C–H stretches of 1,3-dioxole with 3 quanta

In 1,3-dioxole (SMILES C1=COCO1), take 2 C–H bonds that share their C atom, namely those of the CH₂ group, and no other motion. With Δrᵢ a bond's extension and Morse parameters a = 2.01 Å⁻¹, let xᵢ = aᵢΔrᵢ ∈ ℝ, pᵢ = −i∂/∂xᵢ and yᵢ = 1 − exp(−xᵢ). Masses, angles and B3LYP/def2-SVP force constants, rounded, give in cm⁻¹

H = 73.3(p₁² + p₂²) − 3.8p₁p₂ + 30900(y₁² + y₂²) + 1100y₁y₂.

With eigenvalues E₀ ≤ E₁ ≤ … counted by multiplicity, enclose the cluster E₆ to E₉, in which the bonds share 3 quanta. All claims are about this model, not about experiment.

Bounds, including derived ones and the highest Ritz value, are rounded outwards (lower ones down, upper ones up), and the fraction paid for each cross term is rounded up. Percentages come from the printed numbers.

Uncoupled, the Morse levels are 3009.963(v + ½) − 73.3(v + ½)². In products of those states the cluster's diagonal energies are 11128.2 for |30⟩, |03⟩; 11426.6 for |21⟩, |12⟩. Moving one quantum gives elements such as ⟨30|H|21⟩ = −18.1 and ⟨21|H|12⟩ = −20.9; for harmonic bonds 1 and 2 with a single quantum it would be −1.9·20.53 + 550/20.53 = −12.2, where 20.53 is √(30900/73.3). The eigenvalues of this block are the usual local-mode estimate, and are not bounds.

To count levels, pay for each cross term out of its two squares (2|ab| ≤ a² + b²). That leaves 0.974 of the pᵢ² terms and 0.982 of the yᵢ² terms, so H is at least a sum of Morse oscillators with levels 2943.720(v + ½) − 71.3942(v + ½)². It gives E₆ ≥ 10882.4, which is 242 too low. But it has just 10 states with at most 3 quanta, and the lowest of the others, |04⟩, proves E₁₀ ≥ 13255.

That is 1805 above the highest Ritz value in those 10 products, 11449.83, so Temple's inequality, with that Ritz vector's variance, gives E₉ ≥ 11437.67. For the other levels it would divide by spacings inside the cluster. Lehmann's method needs only the outer gap: if (H − λ)(H − 13255) is negative on a j-dimensional space, then E_(10−j) > λ. The table gives the distance between Lehmann's and Ritz's bounds before rounding (but with their floating-point margins), for three levels and for the widest in the cluster, which is also given relative to the cluster's spread of 322.

quanta in the basis | functions | E₀ | E₆ | E₉ | widest | widest/spread | time
≤ 3 | 10 | 0.0035 | 7.0 | 12 | 12 | 3.7% | 20 ms
≤ 5 | 21 | 4.6×10⁻⁵ | 1.3 | 1.3 | 2.8 | 0.87% | 30 ms
≤ 7 | 36 | 1.7×10⁻⁶ | 0.041 | 0.037 | 0.061 | 0.019% | 30 ms
≤ 9 | 55 | 2.3×10⁻⁷ | 0.0021 | 0.0020 | 0.0021 | 0.00065% | 40 ms

The best enclosures are 2973.25823 ≤ E₀ ≤ 2973.25824 and the following. The last column is the Ritz state's weight on products with all quanta in one bond, uncertified.

level | enclosure | block's eigenvalue | which is | weight
E₆ | [11124.0465, 11124.0487] | 11126.84 | too high | 0.99
E₇ | [11124.5049, 11124.5071] | 11127.29 | too high | 1.00
E₈ | [11404.1650, 11404.1672] | 11406.96 | too high | 0.005
E₉ | [11445.7788, 11445.7809] | 11448.43 | too high | 0.003

The same calculation encloses the lower clusters. The lowest 2 levels of a cluster span [22.700, 22.701] with 1 quantum, [4.2222, 4.2225] with 2 and [0.4562, 0.4606] with 3. So for these C–H bonds the span provably shrinks from 1 to 3 quanta.

Gaps and ratios use the printed bounds unless stated. Intermediate decimals and uncertified values are each rounded from full precision.